Sharing the kinetic energy among the terms of the potential −0.25/r + 2√r + r²

In the continuum in three dimensions, H = −∇² + V(r) (ħ = 1, mass ½), with V(r) = −0.25/r + 2√r + r². Bound the lowest level E for ℓ = 0, ℓ = 2 and ℓ = 4 by splitting H into three one-term problems. Errors, in brackets, are relative to the kinetic energy.

Bounds are rounded outwards (lower ones down, upper ones up), and the scaled levels ε are rounded down. Errors come from the printed numbers.

Give each term a share x of T = −∇². The lowest level of a sum is at least the sum of the lowest levels, which by scaling are 0.0625ε/x for −0.25/r, 2^(4/5) x^(1/5) ε for 2√r and √x ε for r². Each ε is the level for coefficients of unit size. It depends on λ, where the centrifugal term is (λ² − ¼)/r². For −1/r, ε = −1/(1 + 2λ)². For r², ε = 2 + 2λ. Validated node counts bound ε from below in the other cases. The best shares make ⟨T⟩ equal in the pieces' own ground states. Next, λ²/r² can have its own shares y, so that a piece's kinetic part is proportional to x(−d²/dr² − 1/(4r²)) + yλ²/r², and its own λ is λ√(y/x). The best y make the pieces agree on ⟨1/r²⟩ too. Moments are uncertified, as is a piece's slack, which is its energy in the true state minus its lowest level. Errors are measured from the middle of the true level's interval.

For ℓ = 0, λ = 0.5, and the true level has 4.713030 < E < 4.713031, ⟨T⟩ ≈ 1.86 and ⟨1/r²⟩ ≈ 2.67. With ε = −0.25, 1.83339 and 3, equal shares give −0.047 + 2.562 + 1.732, or E ≥ 4.24 (25%), and ⟨T⟩ ≈ 0.141, 1.54 and 2.60. Shares 0.0915, 0.262 and 0.6465 give −0.1708 + 2.4420 + 2.4122, or E ≥ 4.683 (1.6%), with ⟨T⟩ ≈ 1.87, 1.86 and 1.87, and ⟨1/r²⟩ ≈ 3.73, 2.84 and 2.49. With both kinds of share:
term | x | y | own λ | ε | level | ⟨1/r²⟩ | share of slack
−0.25/r | 0.05 | 0.156 | 0.88318 | −0.130673 | −0.1633 | 2.67 | 53%
2√r | 0.25 | 0.29 | 0.53852 | 1.8547 | 2.4473 | 2.69 | 25%
r² | 0.7 | 0.554 | 0.44481 | 2.88962 | 2.4176 | 2.69 | 22%
This sums to E ≥ 4.701 (0.65%), so y removes 60% of the error. The radial function exp(−½(r/b)²) has ⟨H⟩ ≈ 1.5/b² − 0.282095/b + 2.0741√b + 1.5b². At b = 0.898 that is 1.86011 − 0.31414 + 1.96548 + 1.20961, so E ≤ 4.7211 (0.43%). The radial function exp(−½(r/b)^1.8) has ⟨H⟩ ≈ 1.2412153/b² − 0.262246/b + 2.166214√b + 1.82293b². At b = 0.816 that is 1.864090 − 0.321380 + 1.956800 + 1.213809, so E ≤ 4.71332 (0.016%).

For ℓ = 2, λ = 2.5, and the true level has 9.4712271 < E < 9.4712272, ⟨T⟩ ≈ 3.88 and ⟨1/r²⟩ ≈ 0.449. With ε = −1/36, 2.65756 and 7, equal shares give −0.005 + 3.714 + 4.041, or E ≥ 7.75 (44%), and ⟨T⟩ ≈ 0.0156, 2.23 and 6.06. Shares 0.0211, 0.167 and 0.8119 give −0.0823 + 3.2348 + 6.3074, or E ≥ 9.459 (0.32%), with ⟨T⟩ ≈ 3.90, 3.87 and 3.88, and ⟨1/r²⟩ ≈ 0.520, 0.470 and 0.444. With both kinds of share:
term | x | y | own λ | ε | level | ⟨1/r²⟩
−0.25/r | 0.007 | 0.0257 | 4.7902 | −0.00893283 | −0.07976 | 0.450
2√r | 0.13 | 0.182 | 2.9580 | 2.7994 | 3.24099 | 0.449
r² | 0.863 | 0.7923 | 2.3954 | 6.79081 | 6.30851 | 0.449
This sums to E ≥ 9.4697 (0.039%), so y removes 88% of the error. The radial function r² exp(−½(r/b)^1.9) has ⟨H⟩ ≈ 3.0843593/b² − 0.141947/b + 2.7442504√b + 3.9742694b². At b = 0.891 that is 3.8851658 − 0.1593120 + 2.5903747 + 3.1550970, so E ≤ 9.471326 (0.0025%).

For ℓ = 4, λ = 4.5, and the true level has 13.865541 < E < 13.865542, ⟨T⟩ ≈ 5.91 and ⟨1/r²⟩ ≈ 0.240. With ε = −0.01, 3.21233 and 11, equal shares give −0.002 + 4.490 + 6.351, or E ≥ 10.83 (51%), and ⟨T⟩ ≈ 0.00562, 2.69 and 9.53. Shares 0.0103, 0.125 and 0.8647 give −0.06068 + 3.69000 + 10.22882, or E ≥ 13.8581 (0.13%), with ⟨T⟩ ≈ 5.89, 5.90 and 5.91, and ⟨1/r²⟩ ≈ 0.262, 0.248 and 0.239. With both kinds of share:
term | x | y | own λ | ε | level | ⟨1/r²⟩
−0.25/r | 0.0031 | 0.0116 | 8.7048 | −0.00295059 | −0.059488 | 0.239
2√r | 0.089 | 0.133 | 5.5010 | 3.44266 | 3.694844 | 0.240
r² | 0.9079 | 0.8554 | 4.3680 | 10.7359 | 10.229572 | 0.240
This sums to E ≥ 13.86492 (0.011%), so y removes 92% of the error. The radial function r⁴ exp(−½(r/b)^1.9) has ⟨H⟩ ≈ 4.7437926/b² − 0.106805/b + 3.121475√b + 6.379558b². At b = 0.896 that is 5.908941 − 0.119202 + 2.954703 + 5.121611, so E ≤ 13.86606 (0.0088%).